Rotational levels of ²⁰⁵Tl⁷⁹Br up to J = 80

For the ¹Σ⁺ state of ²⁰⁵Tl⁷⁹Br, let ρ = r/(2.66 Å) > 0 be the scaled bond length and z = 1 − 1/ρ. At rotational quantum number J, in cm⁻¹,

H_J = 0.04181(−d²/dρ² + J(J + 1)/ρ²) + V, V = 216400z² − 275000z³ − 144000z⁴ − 790000z⁵ + 15000000z⁶.

The constant B = 0.04181 belongs to the reduced mass 56.98 u. V was fitted to CCSD(T)/def2-TZVPP energies from 2.45 to 3.02 Å (rms error 0.6 cm⁻¹ about its unrounded minimum) and made to keep a single well outside that range; the rounded numbers define H_J.

Bound the lowest eigenvalue E(J) for J ≤ 80, and the rotational constant B₀ = 0.04181⟨1/ρ²⟩ of the J = 0 state. All claims are about this model, not about experiment.

Bounds, including the coefficients of linear ones, the range of B₀'s percentage change and any figure marked "at least", are rounded outwards (lower ones down, upper ones up). Gaps and percentages come from the printed numbers.

By Sturm's theorem V ≥ 173070z² for all z < 1. The right side is Kratzer's potential, 173070/ρ² − 346140/ρ + 173070. Its 1/ρ² term joins the centrifugal one, leaving a Coulomb problem at any J. With g = 173070/0.04181 = 4139440.33 and n = ½ + √(g + (J + ½)²),

E(J) ≥ 173070·(1 − g/n²).

At J = 0, n = 2035.061519 and E ≥ 85.0; at J = 80, n = 2036.653377 and E ≥ 355.3. The curve 173000z², also under V and with its own g = 4137766.08, gives a lower bound β on the next level when n is raised by 1.

Trial functions ρ^p exp(−bρ) have rational moments. For J = 0 take p = 2271.96 and b = 2270, so that (4543.92 − k)⟨zᵏ⁺¹⟩ = (3.92 − 2k)⟨zᵏ⟩ + k⟨zᵏ⁻¹⟩ and ⟨z⟩ = 0.000863, ⟨z²⟩ = 0.000220487, ⟨z³⟩ = 3.760×10⁻⁷, ⟨z⁴⟩ = 1.45×10⁻⁷, ⟨z⁵⟩ = 2.01×10⁻¹⁰ and ⟨z⁶⟩ = 1.60×10⁻¹⁰. The kinetic energy is 0.04181·2270²/4542.92 = 47.4238 and ⟨V⟩ = 47.7135 − 0.1034 − 0.0210 − 0.0002 + 0.0024. The sum ε, rounded up below, is an upper bound, and with the variance σ² Temple's lower bound is ε − σ²/(β − ε).

J | Kratzer's bound | p | b | ε | σ² | β | Temple's bound
0 | 85.0 | 2271.96 | 2270 | 95.016 | 4.92 | 254.8 | 94.984
20 | 102.5 | 2272.1 | 2270 | 112.548 | 4.93 | 272.3 | 112.516
40 | 153.5 | 2272.7 | 2270 | 163.459 | 4.89 | 323.2 | 163.428
60 | 237.8 | 2273.6 | 2270 | 247.702 | 4.89 | 407.4 | 247.671
80 | 355.3 | 2269.8 | 2265 | 365.198 | 4.89 | 524.7 | 365.167

At J = 80 the gap between the bounds, relative to the rotational energy 270.2, is 3.7% with Kratzer's curve (200 ms) and 0.011% with Temple's (70 ms, given β). Mixing in the powers ρ^(p−2) to ρ^(p+2) gives [365.189078, 365.189087], or 3.3×10⁻⁶% (4 ms, given β, p and b), and with ρ^(p−4) to ρ^(p+4) the gap is 3.7×10⁻⁷% (7 ms). Those nine functions give 95.006608 ≤ E(0) ≤ 95.006609, 112.539025 ≤ E(20) ≤ 112.539026, 163.450341 ≤ E(40) ≤ 163.450342, 247.693184 ≤ E(60) ≤ 247.693185 and 365.189085 ≤ E(80) ≤ 365.189086.

H_J is linear in λ = J(J + 1), so E is a minimum of linear functions and concave in λ. It lies above the chord from λ = 0 to 6480, and below the line given by the J = 0 trial function, whose ⟨1/ρ²⟩ is 4540²/(4543.92·4542.92). For all 81 values of J at once,

95.006 + 0.0416948λ ≤ E(J) ≤ 95.016 + 0.0417471λ.

At J = 40 (λ = 1640) this reads 163.385472 ≤ E ≤ 163.481244. The chord loses 0.065 there, against 10 for Kratzer's curve.

B₀ is the slope at λ = 0, so it lies between the slopes of the chords on either side. The operator is just as well defined for the unphysical λ = ±¼. Thirteen functions give E ≥ 94.99617172769 at λ = −¼, E ≤ 95.00660853982 at 0 and E ≥ 95.01704535092 at ¼, so 0.0417472444 ≤ B₀ ≤ 0.0417472486. Zero-point motion thus changes the rotational constant of ²⁰⁵Tl⁷⁹Br by −0.1501% to −0.1500%. Dunham's first-order estimate, with ω = 2√(0.04181·216400) and a₁ = −275000/216400 − 2, is B + 3B²(1 + a₁)/ω = 0.041747402, too high by at least 1.5×10⁻⁷.

Concavity also makes the rigid rotor E(0) + B₀λ an upper bound. Its certified excess, beside the usual centrifugal estimate (0.04181²/216400)λ², is:

J | excess | estimate
20 | [0.0014246, 0.0014285] | 0.00142496
40 | [0.0217468, 0.0217558] | 0.0217266
60 | [0.108337, 0.108355] | 0.108209
80 | [0.339665, 0.339695] | 0.339198

At J = 80 the estimate is too low by at least 0.00046.

Gaps and ratios use the printed bounds unless stated. Intermediate decimals and uncertified values are each rounded from full precision.